Gap of an XYZ ferromagnet at its factorizing field on the square–octagon lattice

Spins ½ sit on the square–octagon lattice (each site has 2 square bonds and 1 linking bond). H sums a term h over the bonds: P + Q, where P projects on |↑↑⟩ − 2|↓↓⟩ and Q on the singlet. Bound the least nonzero level Δ in the limit of large tori.

All bounds are rounded outwards (lower ones down, upper ones up). The percentage width comes from the printed bounds.

In Pauli matrices, h = 1/2 − (9/20)XX′ − (1/20)YY′ − (3/20)(Z + Z′). The two uniform products of |↑⟩ ± (√2/2)|↓⟩ have zero energy, and overlap by 1/3 per site. This H also governs the second moments of a random circuit of Haar gates on sites of dimension 3.

Upper bounds. Call one ground state's spin 0 and the orthogonal spin 1. Then h gives 01 the energy 9/10 and 11 the energy 1/5, with amplitude −1/10 for 01 ↔ 10 and −√2/5 for 01 ↔ 11. Waves of a few flips become orthogonal to both ground states on large tori. One flip spread evenly over all sites costs 3 × 4/5 = 12/5. The normalized uniform waves of one flip, two on square bonds and two on linking bonds have the matrix [[12/5,−2√2/5,−2/5], [−2√2/5,19/5,0], [−2/5,0,19/5]], whose lowest level gives Δ ≤ 2.12. Bloch waves of all configurations within 1, 2, 3 moves of one flip (10, 32, 113 per cell, 0.05 s) give 2.12, 2.07, 2.05, and 75.6% of the best one's weight is on single flips. Allowing up to 5 moves gains nothing in the first 3 digits.

Lower bounds come from H² ≥ γH. In H², products of disjoint bonds are ≥ 0, and adjacent ones obey {h,h′} ≥ −c(h + h′), with c set by the worse parity sector of three spins:
on ↑↑↑, ↓↓↑, ↓↑↓, ↑↓↓: h + h′ = [[4,−4,0,−4], [−4,13,−5,0], [0,−5,10,−5], [−4,0,−5,13]]/10, {h,h′} = [[8,−28,40,−28], [−28,80,−65,41], [40,−65,50,−65], [−28,41,−65,80]]/100, c = 3/10
Also h² = h. So each bond is left with γ = 1 − 4 × 0.3 ≈ −0.20, which proves nothing.

Knabe's argument squares the star of bonds at each site, which counts each adjacent pair once and each h² twice. The star of 3 has gap (15 − √61)/10 ≥ 0.718. Then each bond is left with γ = 0.718 + 0.718 − 1, and Δ ≥ 0.436.
The squares of bonds have gap (10 − 3√2)/5 ≥ 1.151. Square each instead, correct the count of h², and pay c for the adjacent pairs left over. Then the weakest bonds, the linking ones, are left with γ = 1 − 4 × 0.3 ≈ −0.20, which proves nothing.

A semidefinite program instead splits H² − γH, sharing out its nearby products and each P and Q among clusters so that every cluster's operator is ≥ 0:
clusters added | shapes so far | unknown weights | Δ ≥ | seconds
three connected sites | 2 | 6 | fails (≈ −0.20) | 0.01
a site with its neighbours and all their mutual bonds | 3 | 12 | 0.437 | 0.03
loops of 4 and 8 sites | 5 | 26 | 1.07 | 0.5
all connected sets of 4 | 8 | 47 | 1.07 | 0.5
all connected sets of 5 | 15 | 133 | 1.14 | 0.7
Without the products of disjoint bonds, the last row would give 0.461.

So 1.14 ≤ Δ ≤ 2.05, a width of 44% of the upper bound.